A moment hierarchy for spins 1 on a polyhedron of 2 triangles, 12 quadrilaterals and 6 hexagons

All 27 sites have spin s = 1. H = Σ J Sᵢ·Sⱼ over 45 bonds:
J = 1 on the path 1–2–…–27, 1–4, 1–14, 2–15, 3–6, 5–8, 7–18, 7–19, 8–13, 9–12, 10–20, 11–21, 13–23, 14–23, 15–18, 16–25, 17–26, 19–22, 22–27, 24–27
It has 7.6×10¹² states and 6 site symmetries. Enclose its ground-state energy E₀.

Bounds are rounded outwards (lower ones down, upper ones up). Gaps and percentages come from the printed bounds.

Luttinger–Tisza. As a matrix, J + diag(μ) ⪰ 0 for μ = 2.97 on {1,6,12,17,20,24}, 2.94 on {2,5,9,16,21,27}, 2.96 on {3,4,10,11,25,26}, 2.98 on {7,13,14,18,19,23} and 3.9 on {8,15,22}. Then H + ½Σ μSᵢ² is a sum of squares, and E₀ ≥ −½Σ μ s(s+1) = −½(6×2.97×2 + 6×2.94×2 + 6×2.96×2 + 6×2.98×2 + 3×3.9×2) ≥ −82.800. With s² instead, unentangled states have ⟨H⟩ ≥ −41.400.

Or split H into solvable pieces and their symmetry images, and add up the minima. S(A) sums the spins on the sites A:
  0.5 S₇·S(6,8,18,19) ≥ −0.5×1×(4 + 1) = −2.5 [6 images]
  0.5 S₈·S(5,7,9,13) ≥ −0.5×1×(4 + 1) = −2.5; likewise S₁₅·S(2,14,16,18) and S₂₂·S(19,21,23,27)
  0.5 S₁·S(2,4,14) ≥ −0.5×1×(3 + 1) = −2 [6 images]
  0.5 S₂·S(1,3,15) ≥ −0.5×1×(3 + 1) = −2 [6 images]
  0.5 S₃·S(2,4,6) ≥ −0.5×1×(3 + 1) = −2 [6 images]
Pairs in several pieces get their full J: 2×0.5 = 1 on 1–2, 1–4, 1–14, 2–3, 2–15, 3–4, 7–8, 7–18 (and pairs equivalent by symmetry). So E₀ ≥ −6×2.5 − 3×2.5 − 6×2 − 6×2 − 6×2 = −58.5. Luttinger–Tisza's optimum would make 0.5 S₈·S(5,7,9,13) ≈ −3.9, below its minimum.

Singlets on 1–14, 3–6, 4–5, 7–19, 8–13, 9–12, 10–20, 11–21, 15–18, 16–25, 17–26, 22–27, 23–24 give E₀ ≤ −13×2 = −26.

Matrix-product states of spin 0 keeping 10, 30, 100 and 300 multiplets (34 s) certify E₀ ≤ −50.367, −51.373, −51.606 and −51.631. From below, minimize ⟨H⟩ over moments that obey ⟨O†O⟩ ≥ 0 for O in a growing span of operators, and two commutator conditions that any ground state meets. Quadratics are Sᵢ·Sⱼ, Sᵢ×Sⱼ and the symmetric traceless tensors SᵢᵃSⱼᵇ (also with i = j). Gaps are relative to the best trial energy, −51.631:
  the identity and the 27 spins, which is Luttinger–Tisza with the best μ (65 moments, <0.1 s): E₀ ≥ −82.618, gap 60%
  + quadratics on the 45 bonds (801 moments, 0.5 s): E₀ ≥ −53.512, gap 3.6%
  + ⟨[H, Sᵢ·Sⱼ×Sₖ]⟩ = 0 on connected sites, where it needs no new moments (801 moments, 0.5 s): no gain at this precision
  + ⟨[O†, [H, O]]⟩ ≥ 0 on bonds (822 moments, 0.9 s): no gain at this precision
So −1.9820 ≤ E₀/27 ≤ −1.9122. Entanglement gains at least −41.4 + 51.631 = 10.231, and the enclosure's width, 1.881, is 18% of that.

The quadratics gain 29.106 in reaching −53.512. That bound falls to −57.281 (13% of the gain lost) without Sᵢ·Sⱼ, falls to −72.201 (64% of the gain lost) without Sᵢ×Sⱼ and barely changes without the tensors.

Uncertified mean ⟨Sᵢ·Sⱼ⟩ in the last relaxation (trial state in brackets), for 54 of the 351 pairs:
  distance 1: −1.325 (−1.310) on 6 pairs like 1–2, −1.255 (−1.208) on 6 pairs like 1–4, −1.292 (−1.258) on 6 pairs like 1–14, −1.289 (−1.255) on 6 pairs like 2–3, −1.180 (−1.118) on 6 pairs like 2–15, −1.316 (−1.301) on 3 pairs like 3–4, −1.218 (−1.189) on 6 pairs like 7–8
  distance 2: 1.006 (0.914) on 6 pairs like 1–3
  distance 3: −0.834 (−0.762) on 3 pairs like 1–6
  distance 4: 0.743 (0.661) on 6 pairs like 1–7
The pieces' gap of 13% arises as the trial state's unrounded correlations give 0.5 S₇·S(6,8,18,19) ≈ −1.84 against −2.5, 0.5 S₈·S(5,7,9,13) ≈ −2.31 against −2.5, 0.5 S₁·S(2,4,14) ≈ −1.89 against −2, 0.5 S₂·S(1,3,15) ≈ −1.84 against −2 and 0.5 S₃·S(2,4,6) ≈ −1.88 against −2.

With ⟨H⟩ at most the trial energy, quadratics and commutators certify that in any ground state ⟨Sᵢ·Sⱼ⟩, averaged over the 6 pairs like 2–15, is in [−1.449, −0.672], out of [−2, 1]. Likewise S(S+1) ≤ 64.8, so the total spin is at most 7.